Free energy of the three-state Potts model with couplings of both signs in a field on the square lattice with second neighbours

The infinite square lattice with second neighbours has a site at each integer (x,y). Sites that differ by (1,0) or (0,1) share a bond of type 1, and those that differ by (1,−1) or (1,1) share a bond of type 2. Each site has a colour a, b or c. δᵢⱼ is 1 for equal colours, uᵢ is 1 for colour a, and both are otherwise 0. The Boltzmann weight has a factor (3/2)^δᵢⱼ for each bond of type 1, (1/2)^δᵢⱼ for each bond of type 2 and (3/2)^uᵢ for each site. Bound κ = lim Z^(1/N), where Z sums these weights on a rectangle of N sites with free boundaries. The free energy per site is −kT ln κ.

Bounds are rounded outwards (lower ones down, upper ones up), and the gaps between them come from the printed numbers.

Let λₙ and μₙ be the growth factors of Z per row on an open strip and on a cylinder, with rows of n sites. Building Z column by column instead uses a matrix S that is symmetric, because the weights are mirror symmetric. Rayleigh's principle for S, with half of a strip as trial vector, gives κ^(n−m) ≥ λₙ/λₘ for odd m < n, and tr Sⁿ gives κⁿ ≤ μₙ for even n (Calkin–Wilf).

Each growth factor is the top eigenvalue of a transfer matrix T. Rows equivalent under spatial symmetry or exchanging b with c form one class. Entry (i, j) sums the weights of all rows of class j that can follow one of class i.

Strip of 1, on a, b: 4T = [9 8; 6 10], so λ₁ = (19 + √193)/8 ≈ 4.1116.
Strip of 2, on aa, ab, bb, bc: 128T = [243 576 384 256; 324 864 336 256; 432 672 300 192; 432 768 288 320] maps (13, 16, 14, 16) to (21847, 26836, 23640, 27056), so 26836/16 ≤ 128λ₂ ≤ 27056/16. Numerically, λ₂ ≈ 13.142.
Cylinder of 2, joined both ways round, on aa, ab, bb, bc: 1024T = [729 2304 4608 2048; 1944 6240 3168 1792; 5184 4224 2628 768; 5184 5376 1728 2368] maps (31, 42, 38, 45) to (386631, 523368, 472536, 558720), so 558720/45 ≤ 1024μ₂ ≤ 386631/31. Numerically, μ₂ ≈ 12.158.
Cylinder of 3, on aaa, aab, abb, abc, bbb, bbc: 32768T = [19683 93312 165888 110592 221184 294912; 52488 217728 216576 159744 152064 208896; 139968 324864 260352 159744 126144 132096; 139968 359424 239616 233472 82944 159744; 373248 456192 252288 110592 116424 76032; 373248 470016 198144 159744 57024 109056] maps (42, 45, 49, 52, 57, 56) to (48027582, 51286992, 56149056, 59607936, 65211912, 64200384), so 51286992/45 ≤ 32768μ₃ ≤ 64200384/56. Numerically, μ₃ ≈ 34.913.

Each eigenvalue lies between a Rayleigh quotient and the largest ratio (Tv)ᵢ/vᵢ of a positive vector (Collatz–Wielandt), and what follows uses those enclosures unrounded, or the exact values. The table takes the best m, and gives the least gap so far in ln κ over the estimated entropy, Δ ≈ 0.988 per site.
n | m | κ ≥ | κ ≤ | gap/Δ | time
2 | 1 | 3.1962 | 3.4869 | 8.8% | <0.01 s
3 | 1 | 3.2150 | – | 8.2% | <0.01 s
4 | 3 | 3.2264 | 3.2486 | 0.69% | <0.01 s
5 | 3 | 3.2284 | – | 0.63% | <0.01 s
6 | 5 | 3.2291 | 3.2318 | 0.085% | 0.01 s
7 | 5 | 3.2294 | – | 0.075% | 0.01 s
8 | 7 | 3.22949 | 3.22989 | 0.013% | 0.1 s
9 | 7 | 3.22953 | – | 0.011% | 0.1 s
10 | 9 | 3.229550 | 3.229616 | 0.0021% | 1 s
11 | 9 | 3.229557 | – | 0.0018% | 0.7 s
12 | 11 | 3.229559 | 3.229572 | 0.00041% | 11 s

Parity matters here: λ₃/λ₂ = 3.2340 exceeds κ. The trial vector may also weight the states a, b, c along each side of the strip: (8, 9, 9) lifts √(λ₃/λ₁) from 3.2150 to 3.2196, and (8, 9, 9) lifts √(λ₅/λ₃) from 3.22849 to 3.22930.

Altogether 1.1723455 ≤ ln κ ≤ 1.1723497. With all weights raised to the powers 1 ∓ 0.005, μ₁₂ gives κ ≤ 3.226616 and κ ≤ 3.232545. As ln κ is convex in that power, chords to κ ≥ 3.229559 bound its slope, the mean log weight per site: 0.1823 ≤ ⟨ln w⟩ ≤ 0.1849. So the entropy has 0.9874 ≤ ln κ − ⟨ln w⟩ ≤ 0.9901.